Making a bootstrap see the offset charge of a Cooper-pair box with Josephson energy −6 cos φ − 0.5 cos 2φ − 0.25 sin 3φ

An island has H = 4(n − g)² + V in units of e²/2C, with V = −6 cos φ − 0.5 cos 2φ − 0.25 sin 3φ and offset charge g = 0.4. The phase has period 2π, and n = −i d/dφ counts Cooper pairs, with no cut-off. Bound the ground energy E₀.

Bounds, including those on ε and the shift, are rounded outwards (lower ones down, upper ones up). Gaps and percentages come from the printed numbers.

The charging energy is 4n² − 3.2n + 0.64. With u = exp(iφ), n − g has the same commutators as n, so squares alone can't prove more than the ground energy at g = 0. But charges are integers, which makes P = n(n − 1) nonnegative.

The bound that ignores the offset is min ε, where ε is the local energy of any exp F at g = 0. Take
  F = 1.03 cos φ − 0.04 cos 2φ + 0.01 sin 3φ
  ∂F = −1.03 sin φ + 0.08 sin 2φ + 0.03 cos 3φ
  ε = −2.1364 − 1.5504 cos φ + 0.0096 sin φ + 0.9818 cos 2φ − 0.1236 sin 2φ − 0.3296 cos 3φ + 0.11 sin 3φ + 0.0128 cos 4φ + 0.1236 sin 4φ − 0.0096 sin 5φ − 0.0018 cos 6φ
A sum of squares proves ε ≥ −3.39, so E₀ ≥ −3.39. With more harmonics,
  F = 1.09 cos φ − 0.07 cos 2φ + 0.01 sin 2φ + 0.01 cos 3φ
  ε = −2.418 − 1.0128 cos φ − 0.0848 sin φ + 0.6254 cos 2φ + 0.16 sin 2φ − 0.2504 cos 3φ − 0.1628 sin 3φ + 0.1692 cos 4φ − 0.0112 sin 4φ − 0.0168 cos 5φ + 0.0024 sin 5φ + 0.0018 cos 6φ
Now ε ≥ −3.16, so E₀ ≥ −3.16.

Level L imposes ⟨O†O⟩ ≥ 0 on products of up to L of V's exponentials, or up to L − 1 and one charge, and ⟨O†PO⟩ ≥ 0 on products of up to L − 1. The duals are checked exactly. The gap is the distance to the best upper bound, relative to the shift E₀(g) − E₀(0) ≈ 0.0397.

L | free moments | lower bound without P | with P | gap | seconds
1 | 20 | −3.010 | −3.010 | 1.9 | 0.03
2 | 56 | −2.97351 | −2.933635 | 0.0019 | 0.3
3 | 92 | −2.97324986 | −2.933560245 | 3.0×10⁻⁷ | 1

A trial state with |n| ≤ 30 gives E₀ ≤ −2.933560233. At g = 0, the last bound without P and a similar trial state put E₀(0) in [−2.97324986, −2.973249065], so the shift lies in [0.039688820, 0.039689627]. At level 2 the heaviest term with P is about 1.2 O†PO, with O ≈ −0.1 + i − 0.3iu − 0.4iu⁻¹ + 0.1iu² + 0.1iu⁻², rounded to tenths and without any smaller terms.

kept at level 2 (selected cases) | lower bound | part of the full gain
no P | −2.97351 | 0%
only ⟨P⟩ ≥ 0 | −2.97351 | 0%
everything | −2.93364 | 100%

The last optimum without P has ⟨n⟩ = g and ⟨n(n − 1)⟩ = 0.13, so ⟨P⟩ ≥ 0 by itself doesn't exclude it.

As the offset varies:

g | E₀, from level 2 and a trial state
0.1 | [−2.96988, −2.96914]
0.2 | [−2.95905, −2.95829]
0.3 | [−2.94499, −2.94470]
0.5 | [−2.929299, −2.929264]